The order of the low levels of CLi⁷⁺ at R = 0.4 bohr

Two electrons move in the continuum around fixed nuclei: C and Li are a distance R apart, where R = 0.4. In atomic units Ĥ = h₁ + h₂ + 1/r₁₂, with h = −∇²/2 − 6/r_C − 3/r_Li. Energies omit the nuclear repulsion, 18/0.4 = 45. The point group is C∞v, of whose rotations about the z axis only multiples of 45° are used to sort the states. Levels are numbered 1¹Σ⁺, 2¹Σ⁺, … in each sector. How much of their order can be proved?

Bounds are rounded outwards (lower ones down, upper ones up). Gaps come from the printed numbers.

The states of h below −2 are counted by the eigenvalues above 1 of its Birman–Schwinger kernel. Expanding that in 1300 Sturmians, with a bound on the rest, shows that eigenvalue number 31 is at most 0.928, so there are only 30: 10×σ + 6×π + 3×δ + φ. Gaussian orbitals |i⟩ approximate those, and 4×σ + 2×π more allow for correlation. Bounds on their residuals prove h ≥ Σ eᵢ|i⟩⟨i| − 2(1 − P), where P projects on all 38. These are the main ones used below, with their radius about the centre of charge, their mean inverse distance from each kind of centre (which shows where they sit) and their e:

orbital | √⟨r²⟩ | ⟨1/r_C⟩ | ⟨1/r_Li⟩ | e
1σ | 0.293 | 5.91 | 2.88 | −25.854
2σ | 0.526 | 2.59 | 3.50 | −12.357
1π | 0.689 | 1.90 | 1.71 | −9.007
3σ | 0.913 | 1.73 | 1.27 | −7.890
4σ | 1.4 | 1.06 | 1.24 | −4.990
5σ | 1.2 | 1.08 | 1.11 | −4.693
2π | 1.2 | 1.02 | 1.03 | −4.566
1δ | 1.3 | 0.95 | 0.92 | −4.358
3π | 1.6 | 0.89 | 0.84 | −4.167
6σ | 1.9 | 0.83 | 0.68 | −3.792

Without repulsion a configuration has its bare energy, the sum of its e. A state with an electron outside P is only known to lie above −25.854 − 2 = −27.854, a ceiling on every bound from these orbitals. Bazley's projection restores part of the repulsion: by Cauchy–Schwarz, 1/r₁₂ is at least the operator that is (Q r₁₂ Q)⁻¹ on a set Q of configurations and 0 elsewhere, so that replacement lowers every level. Here Q holds all 1444 products, and the true Ĥ in the same space gives upper bounds (34 s). Each gap is relative to the level's distance below the one-electron ion at −25.850.

level | leading configuration (uncertified) | its bare energy | lower | upper | gap
1¹Σ⁺ | (1σ)² 99% | −25.854 − 25.854 = −51.708 | −48.382 | −48.078 | 1.4%
1³Σ⁺ | 1σ 2σ over 99% | −25.854 − 12.357 = −38.211 | −36.404 | −36.366 | 0.36%
2¹Σ⁺ | 1σ 2σ 98% | −25.854 − 12.357 = −38.211 | −35.820 | −35.647 | 1.8%
1³Π | 1σ 1π 99% | −25.854 − 9.007 = −34.861 | −33.288 | −33.241 | 0.64%
1¹Π | 1σ 1π 98% | −25.854 − 9.007 = −34.861 | −33.091 | −32.972 | 1.7%
2³Σ⁺ | 1σ 3σ 99% | −25.854 − 7.890 = −33.744 | −32.462 | −32.436 | 0.39%
3¹Σ⁺ | 1σ 3σ 97% | −25.854 − 7.890 = −33.744 | −32.284 | −32.195 | 1.4%
3³Σ⁺ | 1σ 4σ 97% | −25.854 − 4.990 = −30.844 | −29.965 | −29.937 | 0.69%
4¹Σ⁺ | 1σ 4σ 96% | −25.854 − 4.990 = −30.844 | −29.885 | −29.820 | 1.6%
4³Σ⁺ | 1σ 5σ 97% | −25.854 − 4.693 = −30.547 | −29.579 | −29.537 | 1.1%
5¹Σ⁺ | 1σ 5σ 97% | −25.854 − 4.693 = −30.547 | −29.567 | −29.516 | 1.4%
2³Π | 1σ 2π 97% | −25.854 − 4.566 = −30.420 | −29.493 | −29.454 | 1.1%
2¹Π | 1σ 2π 97% | −25.854 − 4.566 = −30.420 | −29.483 | −29.439 | 1.2%
1³Δ | 1σ 1δ 97% | −25.854 − 4.358 = −30.212 | −29.372 | −29.299 | 2.1%
1¹Δ | 1σ 1δ 97% | −25.854 − 4.358 = −30.212 | −29.370 | −29.291 | 2.3%
3³Π | 1σ 3π 97% | −25.854 − 4.167 = −30.021 | −29.240 | −29.208 | 0.95%
3¹Π | 1σ 3π 94% | −25.854 − 4.167 = −30.021 | −29.194 | −29.134 | 1.8%
5³Σ⁺ | 1σ 6σ 97% | −25.854 − 3.792 = −29.646 | −28.970 | −28.943 | 0.87%

The same calculation puts every other level at −28.921 or above, so exactly 5·1 + 4·2 + 5·3 + 4·6 = 52 states lie lower, counting each level's spin and spatial degeneracy. The proved order is 1¹Σ⁺ < 1³Σ⁺ < 2¹Σ⁺ < 1³Π < 1¹Π < 2³Σ⁺ < 3¹Σ⁺ < 3³Σ⁺ < 4¹Σ⁺ < {4³Σ⁺, 5¹Σ⁺} < {2³Π, 2¹Π} < {1³Δ, 1¹Δ} < 3³Π < 3¹Π < 5³Σ⁺, with overlapping enclosures in braces.

Separate Temple–Lehmann bounds with correlated Gaussians narrow 1¹Σ⁺ to [−48.0898143, −48.0897984], 1³Σ⁺ to [−36.370625, −36.370299], 2¹Σ⁺ to [−35.66234, −35.66195], 1³Π to [−33.247555, −33.246852] and 3¹Σ⁺ to [−32.20947, −32.20883].

Where one configuration makes up at least half of both a triplet and a singlet of the same symmetry, the best of these enclosures test Hund's rule. The means are those of the pure configuration in each spin:

configuration | levels | ⟨r₁₂⟩ | ⟨1/r₁₂⟩ | singlet − triplet | lower level
1σ 2σ | 1³Σ⁺, 2¹Σ⁺ | 0.625, 0.521 | 1.87, 2.67 | [0.707959, 0.708675] | triplet
1σ 1π | 1³Π, 1¹Π | 0.716, 0.657 | 1.66, 2.00 | [0.155852, 0.275555] | triplet
1σ 3σ | 2³Σ⁺, 3¹Σ⁺ | 0.878, 0.859 | 1.34, 1.63 | [0.22653, 0.25317] | triplet
1σ 4σ | 3³Σ⁺, 4¹Σ⁺ | 1.32, 1.31 | 0.929, 1.04 | [0.052, 0.145] | triplet
1σ 5σ | 4³Σ⁺, 5¹Σ⁺ | 1.14, 1.14 | 1.05, 1.09 | [−0.030, 0.063] | undecided
1σ 2π | 2³Π, 2¹Π | 1.19, 1.18 | 1.00, 1.03 | [−0.029, 0.054] | undecided
1σ 1δ | 1³Δ, 1¹Δ | 1.24, 1.24 | 0.943, 0.953 | [−0.071, 0.081] | undecided
1σ 3π | 3³Π, 3¹Π | 1.53, 1.52 | 0.832, 0.914 | [0.014, 0.106] | triplet